Order of two Bloch levels at k = (1/2, 0, 0) in a base-centred orthorhombic lattice with space group Amm2

A particle in the infinite continuum has H = −∇² + V, with

V = 0.2 C₁ − 0.2 C₂ − 0.2 C₃
C₁ = cos x
C₂ = cos y cos z
C₃ = cos x sin 2z

The coordinates are the phases bᵢ·r of the conventional cell's reciprocal basis, so ∇² = ∂x² + 1.5∂y² + 0.5∂z², with energies in units of ħ²b₁²/2m. Reciprocal vectors G = (h, j, l) have integer entries with j + l even, and |G|² = h² + 1.5j² + 0.5l².

At Bloch vector k = (1/2, 0, 0), sector A is even under (x, y, z) → (x, −y, z), and odd under (−x, y, z). Sector B is even under (−x, y, z) and (−x, −y, z). Bound their lowest levels, E_A and E_B, and Δ = E_B − E_A.

Bounds are rounded outwards (lower ones down, upper ones up). Percentages, and bounds on Δ for this V, come from the printed numbers.

Term by term V ≥ −(0.2×1 + 0.2×1 + 0.2×1) = −0.6, and subdividing the cell proves V ≥ v = −0.553.

Sector A has symmetrized waves of kinetic energy 0.25, 2.25, 2.25, …, of which eight are needed.

function | kinetic energy t | mean square
f₁ = sin(x/2) | 0.25 | 1/2
f₂ = sin(3x/2) | 2.25 | 1/2
f₃ = sin(x/2) cos y cos z | 2.25 | 1/8
f₄ = sin(x/2) sin 2z | 2.25 | 1/4
f₅ = sin(3x/2) cos y cos z | 4.25 | 1/8
f₆ = sin(3x/2) sin 2z | 4.25 | 1/4
f₇ = sin(5x/2) | 6.25 | 1/2
f₈ = sin(5x/2) sin 2z | 8.25 | 1/4

C₁f₁ = −(1/2) f₁ + (1/2) f₂
C₂f₁ = f₃
C₃f₁ = −(1/2) f₄ + (1/2) f₆
Vf₁ = −0.1 f₁ + 0.1 f₂ − 0.2 f₃ + 0.1 f₄ − 0.1 f₆
C₁f₂ = (1/2) f₁ + (1/2) f₇
C₂f₂ = f₅
C₃f₂ = (1/2) f₄ + (1/2) f₈
Vf₂ = 0.1 f₁ − 0.1 f₄ − 0.2 f₅ + 0.1 f₇ − 0.1 f₈

So f₁ has energy θ = 0.25 − 0.1 = 0.15, and squared couplings (after normalization) w₂ = 0.1² = 0.01, w₃ = 0.2²/4 = 0.01, w₄ = 0.1²/2 = 0.005 and w₆ = 0.1²/2 = 0.005. Orthogonal to f₁ and f₂, H ≥ t + v ≥ 2.25 − 0.553 = 1.697. So E = 0.1339 is a lower bound if the Schur complement of H − E on f₁ and f₂ is nonnegative. Each other function lowers that by at most the product of its couplings over t + v − E, which leaves 1/2 × [[a, b], [b, c]], with
a = 0.0161 − 0.015/1.5631 − 0.005/3.5631 ≥ 0.0051
c = 2.1161 − 0.005/1.5631 − 0.01/3.5631 − 0.01/5.5631 − 0.005/7.5631 ≥ 2.10763
|b| = |0.1 + 0.005/1.5631| ≤ 0.1032
As a > 0 and ac ≥ b², E_A ≥ 0.1339. From above, f₁ + u f₂ has energy (0.15 + 0.2 u + 2.25 u²)/(1 + u²), and u = −0.048 gives E_A ≤ 0.1453.

Sector B starts at t = 0.25, 2.25, 2.25, …, of which eight are needed.

function | t | mean square
g₁ = cos(x/2) | 0.25 | 1/2
g₂ = cos(3x/2) | 2.25 | 1/2
g₃ = cos(x/2) cos y cos z | 2.25 | 1/8
g₄ = cos(x/2) sin 2z | 2.25 | 1/4
g₅ = cos(3x/2) cos y cos z | 4.25 | 1/8
g₆ = cos(3x/2) sin 2z | 4.25 | 1/4
g₇ = cos(5x/2) | 6.25 | 1/2
g₈ = cos(5x/2) sin 2z | 8.25 | 1/4

C₁g₁ = (1/2) g₁ + (1/2) g₂
C₂g₁ = g₃
C₃g₁ = (1/2) g₄ + (1/2) g₆
Vg₁ = 0.1 g₁ + 0.1 g₂ − 0.2 g₃ − 0.1 g₄ − 0.1 g₆
C₁g₂ = (1/2) g₁ + (1/2) g₇
C₂g₂ = g₅
C₃g₂ = (1/2) g₄ + (1/2) g₈
Vg₂ = 0.1 g₁ − 0.1 g₄ − 0.2 g₅ + 0.1 g₇ − 0.1 g₈

Here θ = 0.25 + 0.1 = 0.35, and w₂ = 0.1² = 0.01, w₃ = 0.2²/4 = 0.01, w₄ = 0.1²/2 = 0.005 and w₆ = 0.1²/2 = 0.005. Keeping g₁ and g₂, with E = 0.3326 below 2.25 − 0.553:
a = 0.0174 − 0.015/1.3644 − 0.005/3.3644 ≥ 0.00492
c = 1.9174 − 0.005/1.3644 − 0.01/3.3644 − 0.01/5.3644 − 0.005/7.3644 ≥ 1.90822
|b| = |0.1 − 0.005/1.3644| ≤ 0.09634
As a > 0 and ac ≥ b², E_B ≥ 0.3326. From above, g₁ + u g₂ has energy (0.35 + 0.2 u + 2.25 u²)/(1 + u²), and u = −0.052 gives E_B ≤ 0.3448.

So far 0.1873 ≤ Δ ≤ 0.2109, which already puts A lower. Now let P project on a sector's n functions of least kinetic energy, listed above or not. Ritz's upper bound ignores the rest. Schur's lower bound keeps the couplings to them, but lowers V to −0.553 among them. Aronszajn's lowers W = V + 0.553 ≥ 0 to WP(PWP)⁻¹PW, and also bounds the second level, which Temple's inequality needs.

sector | n | Ritz (upper) | Schur | Aronszajn | Temple | (upper − best lower)/splitting | time
A | 1 | 0.150 | 0.132 | 0.133 | 0.130 | 8.5% | 5 ms
A | 6 | 0.1376 | 0.1359 | 0.1359 | 0.1345 | 0.85% | 5 ms
A | 14 | 0.1361698 | 0.1361617 | 0.1361618 | 0.1361375 | 0.0040% | 6 ms
A | 33 | 0.13616232 | 0.13616224 | 0.13616224 | 0.13616183 | 4.0×10⁻⁵% | 7 ms
B | 1 | 0.350 | 0.330 | 0.330 | 0.327 | 10% | 4 ms
B | 6 | 0.3376 | 0.3361 | 0.3361 | 0.3350 | 0.75% | 5 ms
B | 14 | 0.3363550 | 0.3363472 | 0.3363472 | 0.3363238 | 0.0039% | 6 ms
B | 33 | 0.33634785 | 0.33634778 | 0.33634778 | 0.33634743 | 3.5×10⁻⁵% | 12 ms

Hence 0.20018546 ≤ Δ ≤ 0.20018561, and A is lower. Among all the levels at this k (uncertified), E_A is band 1 and E_B is band 2.

First-order perturbation theory gives Δ = 0.2. Second order gives 0.15 − 0.025/2 − 0.005/4 ≈ 0.136250 for A, which is provably too high, by about 0.044% of |Δ|. For B it gives 0.35 − 0.025/2 − 0.005/4 ≈ 0.336250, which is provably too low, by about 0.049% of |Δ|.

With λV in place of V, second order predicts Δ ≈ 0.2 λ.

λ | predicted | certified Δ
−1 | −0.200 | [−0.201, −0.200]
0.25 | 0.0500 | [0.0500, 0.0501]
0.5 | 0.100 | [0.100, 0.101]
1 | 0.200 | [0.200, 0.201]
2 | 0.400 | [0.401, 0.402]
4 | 0.800 | [0.809, 0.810]